Quantum Max Cut on a graph with 7 vertices and 9 edges

On 7 qubits, hᵢⱼ = (1 − SWAPᵢⱼ)/2 projects on a singlet. Bound the top eigenvalue λ of Σ hᵢⱼ over the 9 edges 1–2, 1–6, 2–3, 3–4, 3–5, 3–7, 4–5, 5–6, 6–7.

Bounds are rounded outwards (lower ones down, upper ones up). Percentages come from the printed bounds, and the share of λ that the matching achieves is rounded down.

Any state's score bounds λ from below. A maximum cut, {1,2,4,5,7} | {3,6}, misses 1–2, 4–5, and scores 7/2 as a product state. Singlets on the matching 1–6, 3–7, 4–5 leave 1/4 on the other edges, and score 3 + 6/4 = 4.5.

From above, a star of d edges has Σh ≤ (d+1)/2, so the positive parts of 2⟨h⟩ − 1 form a fractional matching. Its dual, yᵢ + yⱼ ≥ 1 with y = 1/2 on every vertex, gives λ ≤ (9 + 3.5)/2 = 6.25.

Squares of Hermitian operators are nonnegative, and expand by h² = h and {hᵢⱼ, hᵢₖ} = (hᵢⱼ + hᵢₖ − hⱼₖ)/2.
  (5 − 4h₁₂ − 3h₁₆)² = 25 − 18h₁₂ − 15h₁₆ − 6h₂₆, weight 2
  (4 − 3h₁₂ − 2h₂₃)² = 16 − 12h₁₂ − 9h₂₃ − 3h₁₃, weight 6
  (4 − 2h₂₃ − 3h₃₇)² = 16 − 9h₂₃ − 12h₃₇ − 3h₂₇, weight 6
  (5 − 2(h₁₆ + h₆₇) − 3h₅₆)² = 25 − 11(h₁₆ + h₆₇) − 15h₅₆ − 3(h₁₅ + h₅₇) − 2h₁₇, weight 7
  (4 − 3h₃₇ − 2h₆₇)² = 16 − 12h₃₇ − 9h₆₇ − 3h₃₆, weight 3
  (3 − 2(h₃₄ + h₃₅ + h₄₅))² = 9 − 6(h₃₄ + h₃₅ + h₄₅), weight 18
The weighted sum is ≥ 0, with constant 2×25 + 6×16 + 6×16 + 7×25 + 3×16 + 18×9 = 627. Dropping non-edges, each coefficient of −h should reach 108:
  1–2: 2×18 + 6×12 = 108
  1–6: 2×15 + 7×11 = 107, short by 1
  2–3: 2×6×9 = 108
  3–4: 18×6 = 108
  3–5: 18×6 = 108
  3–7: 6×12 + 3×12 = 108
  4–5: 18×6 = 108
  5–6: 7×15 = 105, short by 3
  6–7: 7×11 + 3×9 = 104, short by 4
Since h ≤ 1, λ ≤ (627 + 8)/108 < 5.8797.

Diagonalization certifies 5.22114 ≤ λ ≤ 5.22115. Measured from the lower end, the stars are 20% off and these squares 13%. At level k of a hierarchy, a semidefinite program finds the best sum of squares of degree-k polynomials in Paulis or swaps:
  Pauli level 1 (21 moments): λ ≤ 7.1546, 37% off
  swap level 1 (126 moments): λ ≤ 5.3575, 2.6% off
  Pauli level 2 (126 moments): λ ≤ 5.2768, 1.1% off
  swap level 2 (231 moments, 2 s): λ ≤ 5.22115, <0.001% off

Uncertified ⟨h⟩ at swap level 1 (in brackets, the top eigenstate): 0.81 (0.86) on 1–2, 0.52 (0.48) on 1–6, 0.53 (0.42) on 2–3, 0.47 (0.47) on 3–4, 0.40 (0.48) on 3–5, 0.72 (0.77) on 3–7, 0.58 (0.43) on 4–5, 0.73 (0.79) on 5–6, 0.60 (0.51) on 6–7. The relaxation puts 7.615 on the 21 pairs within {1…7}, where a total spin ≥ 1/2 allows (7 − 1)(7 + 3)/8 = 7.5. That constraint alone gives 5.3455, closing 9% of the gap. Summed before rounding, the relaxation puts 3.182 on 1–2, 1–6, 2–3, 3–7, 6–7, whose top eigenvalue is ≈ 3.118. That constraint alone gives 5.3442, closing 10% of the gap.

Total spin 7/2 scores 0. For each lower total spin S, the top eigenvalue, and its bound from swap level 1 with ⟨hS²⟩ = S(S+1)⟨h⟩ imposed:
  S = 5/2, irrep [6,1], dimension 7 − 1 = 6: x/2 ≈ 2.690, where x⁴ − 12x³ + 49x² − 80x + 43 = 0; bound 2.690
  S = 3/2, irrep [5,2], dimension 21 − 7 = 14: 4.574; bound 4.601
  S = 1/2, irrep [4,3], dimension 35 − 21 = 14: 5.221; bound 5.293
Only S = 1/2 has a bound reaching λ.

By the printed squares alone, the matching achieves 4.5/5.8797 ≥ 76.5% of λ. With an integral matching the star formula would read (9 + 3)/2 = 6, and the squares prove that too.